Stark shift of oxetan-3-ol at 60 kV/cm

Treat oxetan-3-ol (SMILES OC1COC1), with the dihedral H–C–O–H near 180°, as a rigid rotor with principal axes a, b and c, ignoring nuclear spin and any torsion or inversion (whose tunnelling can average away a component of a real dipole). Its calculated dipole (B3LYP/def2-SVPD) is 0.47 D along the a axis and 0.41 D along the c axis. With no angular momentum about the field, a state is a function of the field's direction n = (x, y, z) in the frame (a, b, c). In GHz, with its rounded rotational constants, a coupling of 0.5034 per D·kV/cm and L = −i n×∇ on the unit sphere,

H = 10.8 L_x² + 4.48 L_y² + 3.61 L_z² − 14.2x − 12.4z.

Bound its lowest eigenvalue E, and how well 60 kV/cm orients the dipole. All claims are about this model, not about experiment.

Bounds, including derived ones and any figure marked "at least", are rounded outwards (lower ones down, upper ones up), and the field term's minimum is rounded down. Gaps and percentages come from the printed bounds.

The field term alone gives E ≥ −18.8521. To use the kinetic energy, take Barta's bound E ≥ min Hψ/ψ with ψ = exp(k·n). The linear part of this local energy is (8.09k_x − 14.2)x + (15.28k_z − 12.4)z, when k_y = 0, and the rest is −10.8(n×k)_x² − 4.48(n×k)_y² − 3.61(n×k)_z². Cancelling the linear part, with k ≈ (1.76, 0, 0.812), proves E ≥ −18.3. The better choice k = (0.9, 0, 0.53) has

Hψ/ψ ≈ −6.919x − 4.302z − 1.258x² + 4.274xz − 5.958y² − 3.629z².

Add 5.96(x² + y² + z² − 1), which is zero, and complete the squares:

4.702(x + 0.4545z − 0.7358)² + 0.00218y² + 1.36(z − 0.4253)² − 8.752.

Done in exact fractions, this gives E ≥ −8.76.

From above, k = (1.13, 0, 0.63) has |⟨n⟩| = coth 2|k| − 1/(2|k|) = 0.624904, with |k| = 1.29375, and energy (0.624904/1.29375)(4.045·1.13² + 7.64·0.63² − 14.2·1.13 − 12.4·0.63). Hence E ≤ −7.564.

For a convergent ladder, keep the spherical harmonics up to J, and within the rest replace the field term by its minimum, about −18.8521. That lowers H and leaves only shell J + 1 coupled; higher shells lie above 3.61(J + 2)(J + 3) − 18.8521. At J = 0 the coupled levels solve E = −14.2²/[3(−10.76 − E)] − 12.4²/[3(−3.57 − E)], the rest of shell 1 lies at −4.44, and the bound is the least of all these.

J | lower | Ritz (upper) | gap/|E| | time
0 | −17 | 0 | 223% | 3 ms
1 | −8.5 | −6.8 | 22% | 4 ms
2 | −7.636 | −7.593 | 0.56% | 5 ms
3 | −7.62392 | −7.62344 | 0.0063% | 6 ms
4 | −7.6238370 | −7.6238346 | 3.1×10⁻⁵% | 7 ms
5 | −7.6238368 | −7.6238366 | 2.6×10⁻⁶% | 8 ms

So the exponentials miss E by 15% from below and 0.78% from above, and the ladder passes them at J = 1 and J = 2. Second-order perturbation theory, −(14.2²/8.09 + 12.4²/15.28)/3 = −11.66, is too low by at least 4.0. Harmonic libration about the field, with quanta 13.00 and 15.92, gives half their sum less 18.8521, or −4.392, too high by at least 3.2. Taken alone, the dipole along a gives [−5.6552, −5.6551] and the dipole along c gives [−2.9594, −2.9593]; their sum is too low by at least 0.99.

E is concave in the field, and its slope against the relative field is −√(14.2² + 12.4²)⟨cos⟩, for the angle between dipole and field. At 59.4 and 60.6 kV/cm it is at least −7.50818 and −7.73987, against at most −7.62383 midway. So (−7.50818 + 7.62383)/0.01 ≤ √(14.2² + 12.4²)⟨cos⟩ ≤ (−7.62383 + 7.73987)/0.01, and for oxetan-3-ol ⟨cos⟩ lies in [0.6134, 0.6156]. The last Ritz state has ⟨n⟩ = (0.548, 0, 0.306), uncertified, for a dipole along (0.753, 0, 0.658). The next eigenvalue of this H, 8.09 above E without a field, lies in [7.185585, 7.185586] by the last row's matrices, which is 14.8094 to 14.8095 above it.

Gaps and ratios use the printed bounds unless stated. Intermediate decimals and uncertified values are each rounded from full precision, but the libration estimate uses the printed ones. The comparisons with E use the table's best bounds, which are tighter than the worked exponentials'.